Deep tunnelling of CF₃ in trifluoroacetyl fluoride

The CF₃ group of trifluoroacetyl fluoride (SMILES O=C(F)C(F)(F)F) turns about its C–C bond. In cm⁻¹, on 2π-periodic functions,

H = −0.577 d²/dφ² + V, V = 383(1 − cos 3φ)/2 + 5(1 − cos 6φ)/2.

V was fitted to MP2/def2-TZVP energies along a relaxed scan, and F = 0.577 comes from the reduced moment of inertia; the rounded numbers define H.

The ground state, of energy E₀, has period 2π/3. The lowest level whose state gains a phase exp(2πi/3) over that angle lies higher by δ. Bound δ without subtracting two energies. All claims are about this model, not about experiment.

Bounds on E₀, δ and the integrals M and R are rounded outwards (lower ones down, upper ones up), but the tabulated q± and ψ± to the nearest. Ratios, percentages and bounds on δ come from the printed numbers.

Put θ = 3φ, let ψ be the ground state, and write M = ∫ψ² dθ and R = ∫ψ⁻² dθ over one period. Write the other state as fψ, with f(θ + 2π) = exp(2πi/3)f(θ). Then δ = min 5.193∫ψ²|f′|²/∫ψ²|f|². Over any period f changes by √3|f|, so by Cauchy–Schwarz 3|f|² ≤ R∫ψ²|f′|², and δ ≥ 15.579/(MR). Since 4·5 < 383, V rises all the way from θ = 0 to π, and ψ falls. Now try f = 1 + (exp(2πi/3) − 1)t, with t(θ) = R⁻¹∫₀^θ ψ⁻². It has |f|² = 1 − 3t(1 − t), and ψ²t ≤ θ/R up to π, so ∫ψ²|f|² ≥ M − 3π²/R and δ ≤ 15.579/(MR − 3π²).

A rough E₀ is enough. With c = cos θ, exp(4.27c) has local energy 101.8166 − 169.3259c + 89.68345c² ≥ 21.89, which is Barta's lower bound. The state cos^16(θ/2) has ⟨c⟩ = 16/17 and energy 5.193·16²/124 + 383/34 + 5·33/(17·18) ≈ 10.721 + 11.265 + 0.539. So 21.89 ≤ E₀ ≤ 22.53.

Start at the barrier top with ψ = 1, ψ′ = 0, and follow ψ″ = qψ, q = (V − E₀)/5.193, into the well. By Sturm's comparison a larger q makes ψ larger. On 6 steps of 30°, use q₊ = (max V − 21.89)/5.193 or q₋ = (min V − 22.53)/5.193, with values of ψ± at each step's end:

θ | V | q₋ | q₊ | ψ₋ | ψ₊
180° to 150° | 383.0 to 358.6 | 64.71 | 69.54 | 33.8 | 39.4
150° to 120° | 358.6 to 291.0 | 51.70 | 64.84 | 1540 | 2720
120° to 90° | 291.0 to 196.5 | 33.50 | 51.82 | 35800 | 125000
90° to 60° | 196.5 to 99.5 | 14.82 | 33.62 | 335000 | 2910000
60° to 30° | 99.5 to 26.9 | 0.8427 | 14.95 | 1080000 | 2.74×10⁷
30° to 0° | 26.9 to 0.0 | −4.339 | 0.9659 | held | 8.96×10⁷

The first entries are cosh(8.045π/6) and cosh(8.339π/6). ψ₋ is held constant from the step on which it would turn down, since the true ψ keeps rising. Integrating exactly, M ≤ 2∫ψ₊² ≤ 3.96×10¹⁵ and R ≤ 2∫ψ₋⁻² ≤ 0.2487, which already proves δ ≥ 1.58×10⁻¹⁴ cm⁻¹. The table refines the steps, and its starred rows use 22.4967 ≤ E₀ ≤ 22.4971, from 15 plane waves and a Schur complement.

steps | M | R | δ | upper/lower | time
6 | [1.81×10¹², 3.96×10¹⁵] | [0.2398, 0.2487] | [1.58×10⁻¹⁴, 3.59×10⁻¹¹] | 2300 | 1 ms
20 | [3.54×10¹³, 3.62×10¹⁴] | [0.2399, 0.2410] | [1.78×10⁻¹³, 1.84×10⁻¹²] | 10 | 2 ms
100 | [8.89×10¹³, 1.50×10¹⁴] | [0.24000, 0.24034] | [4.32×10⁻¹³, 7.31×10⁻¹³] | 1.69 | 7 ms
500 | [1.06×10¹⁴, 1.26×10¹⁴] | [0.24004, 0.24029] | [5.14×10⁻¹³, 6.13×10⁻¹³] | 1.19 | 40 ms
2500 | [1.10×10¹⁴, 1.21×10¹⁴] | [0.24005, 0.24028] | [5.35×10⁻¹³, 5.90×10⁻¹³] | 1.10 | 200 ms
2500* | [1.108×10¹⁴, 1.130×10¹⁴] | [0.2402572, 0.2402621] | [5.73×10⁻¹³, 5.86×10⁻¹³] | 1.023 | 200 ms
20000* | [1.1177×10¹⁴, 1.1204×10¹⁴] | [0.24025927, 0.24025998] | [5.787×10⁻¹³, 5.802×10⁻¹³] | 1.0026 | 1.6 s

At 2500 steps the rough E₀ accounts for 76% of ln(upper/lower). In the end E₀ is known to 0.0004 cm⁻¹ and δ to 1.5×10⁻¹⁵, or 0.26% of itself; subtraction would need both levels to 17 digits (uncertified, it gives 5.7945×10⁻¹³). Half a tunnelling period of the CF₃ group in trifluoroacetyl fluoride is about 29 s. Mathieu's deep-well formula 31.158·√(2/π)·s^(3/4)·exp(−4√s), with s = 383/5.193 ≈ 73.7531 and the term 5(1 − cos 6φ)/2 ignored, gives 7.54×10⁻¹³, or 1.30 times the lower bound.

Gaps and ratios use the printed bounds unless stated. Intermediate decimals and uncertified values are each rounded from full precision. The final bounds are the row with 20000 steps, and the worked staircase is the first row.